A moment bootstrap for the Kondo lattice model on the triangular lattice at n = 1/5

Spin-½ electrons move on an infinite two-dimensional lattice. Each site i also has a localized spin ½, labelled i′. The bond vectors, in the lattice basis, are (1,0), (0,1), (1,1). Each site has six bonds.

  H = −Σ_bonds t T_ij + Σ_sites J_K S_i·S_i′,

with T_ij = Σ_σ (c†_iσ c_jσ + h.c.), n_i = n_i↑ + n_i↓ and S_i the spin at i. Here t = 1 and J_K = 4. There are n = 1/5 electrons per site, and e is the ground-state energy per site. Which families of operators raise the lower bound on e most?

Bounds on e are rounded outwards (lower ones down, upper ones up), and a tiny safety margin can shift even round values. Gaps and percentages come from the rounded bounds.

For any operators O_a, the matrix ⟨O_a† O_b⟩ is positive semidefinite. The expectation values (moments) of a ground state averaged over the symmetries of H obey this. So the least energy of all symmetric moments that do, and that have the given density, is a lower bound, which a sum of squares certifies. Sites are named by position, so 10 is the site at (1,0). The equation of motion
  [c↑(11), H] = −[c↑(00) + c↑(01) + c↑(10) + c↑(12) + c↑(21) + c↑(22)] + 2(S(11′)·σ c(11))↑
suggests which O to try, with σ the Pauli matrices.

Positive density matrices on single bonds, kept throughout, give e ≥ −1.6423. At that optimum the amplitudes g = ⟨c†_i↑ c_j↑⟩ around the unprimed orbital of a site have Σg² = 6 × 0.0971² ≈ 0.057, within Pauli's limit ⟨n↑⟩(1 − ⟨n↑⟩) = 0.100 × 0.900 ≈ 0.090. Operators are taken from windows: those of radius 0 to 2, counted in bonds, around the sites 00 01 02 11 12 hold 5, 16 and 33 sites. Taking as O every c_i and c†_i in the largest window gives −1.5838. That optimum has Σg² = 6 × 0.0864² ≈ 0.045. The orbital is empty, spin up, spin down or doubly occupied with probabilities 0.800, 0.100, 0.100 and 0, for which Cauchy–Schwarz allows 0.100(√0.800 + √0)² ≈ 0.080. Adding b_iσ = (2n_i,−σ − 1)c_iσ and S_i′ c_i gives −1.3293. With windows of radius 0, 1 and 2 this bound is −1.6001, −1.3405 and −1.3293.

Upper bounds come from trial states. Uncorrelated sites, filled at random so as to minimize just the on-site terms, have energy −0.6. A Fermi sea among frozen local spins (a net spin of 0.24 per site) gives e ≤ −1.0524. Separate strips holding 11/15 of the bonds, in matrix-product states of bond dimension 120, give e ≤ −1.1235. A gap is the distance from a lower bound to −1.1235, relative to the energy −0.6 + 1.1235 = 0.5235 gained over the uncorrelated sites.

Each round now tries every remaining family and keeps the best. One-site operators fill the window of radius 1, and the others that of radius 0, which has 7 bonds. Here a pair i, j is a bond; a triple i, j, k is any three connected sites; l is two bonds from i; ñ_i = n_i − 1. Adjoints and all spin components are included, and an index may be primed. A ground state also has ⟨[H, O]⟩ = 0, which is tried for number-conserving O of low degree whose equation needs no new moments. Trials above a size limit were skipped. Each entry is the rise of the rounded lower bound, in percent of the distance 0.2058 from −1.3293 to the upper bound, and 0 stands for anything under 0.05.
family | new moments at first | round 1 | round 2 | round 3 | round 4
{n_i, n_i², S_i S_i′, S_i, c†_i c_j} | 147 | 0 | 0 | 0 | 0
{c_i c_i, c_i c_j} | 28 | 0 | 0 | 0 | 0
ñ_i c_j | 104 | 0.1 | 0.3 | 0.2 | 0.3
S_i c_j | 323 | 6.2 | kept | kept | kept
c†_i c_j c_j | 105 | 0.1 | 0.2 | 0.3 | 0
S_i S_j | 133 | 0 | 0.1 | 0 | 0
S_i b_j | 327 | 5.1 | 0.8 | 0.9 | kept
c†_i c_j c_k | 929 | 0 | 0.1 | not tried | not tried
c_i c_l | 8 | 0 | 0 | 0 | 0
S_i c_l | 377 | 0 | 0.9 | kept | kept
S_i S_l | 62 | 0 | 0 | 0 | 0
⟨[H, O]⟩ = 0 | 0 | no equations | 0 | 0 | 0
Once S_i c_j is in, the gain from S_i c_l grows from 0% to 0.9%. Most of what S_i b_j offered in round 1 is also supplied by S_i c_j.

In the ladder each row adds to those above it. The last columns are some uncertified means at one optimum. Sums and limits use their unrounded values.
added | moments | largest matrix | seconds for this solve alone | lower bound | gap | S_i·S_i′ | T_ij | Σg² | its Cauchy–Schwarz limit
bonds only | 36 | 10 | <0.1 | −1.6423 | 99% | −0.119 | 0.388 | 0.057 | 0.080
c_i | 50 | 33 | <0.1 | −1.5838 | 88% | −0.137 | 0.345 | 0.045 | 0.080
{b_i, S_i′ c_i} | 134 | 99 | 0.5 | −1.3293 | 39% | −0.123 | 0.279 | 0.029 | 0.083
S_i c_j | 457 | 127 | 2 | −1.3165 | 37% | −0.120 | 0.279 | 0.029 | 0.084
S_i c_l | 822 | 139 | 3 | −1.3147 | 37% | −0.120 | 0.278 | 0.029 | 0.084
S_i b_j | 1354 | 167 | 9 | −1.3129 | 36% | −0.119 | 0.279 | 0.029 | 0.084
ñ_i c_j | 1549 | 181 | 10 | −1.3122 | 36% | −0.119 | 0.279 | 0.029 | 0.085

From the bound −1.3122 after round 4, leaving out {b_i, S_i′ c_i} costs 0.1661; c_i costs 0.1046; S_i c_j costs 0.0049; S_i b_j costs 0.0020; S_i c_l costs 0.0016; ñ_i c_j costs 0.0007.

The gap 0.1887 of the best bound splits among the terms of H by the difference of their uncertified means:
term | coefficient per site | mean in the bound | in the best trial state | part of the gap
S_i·S_i′ | 4 | −0.11878 | −0.11997 | −0.0048
T_ij | −3 | 0.27901 | 0.21455 | 0.1934
These approximate parts add up to 0.1886.

Result: −1.3122 ≤ e ≤ −1.1235, a gap of 36%. The best mean-field energy found, −1.0524, is too high by 0.0711 to 0.2598.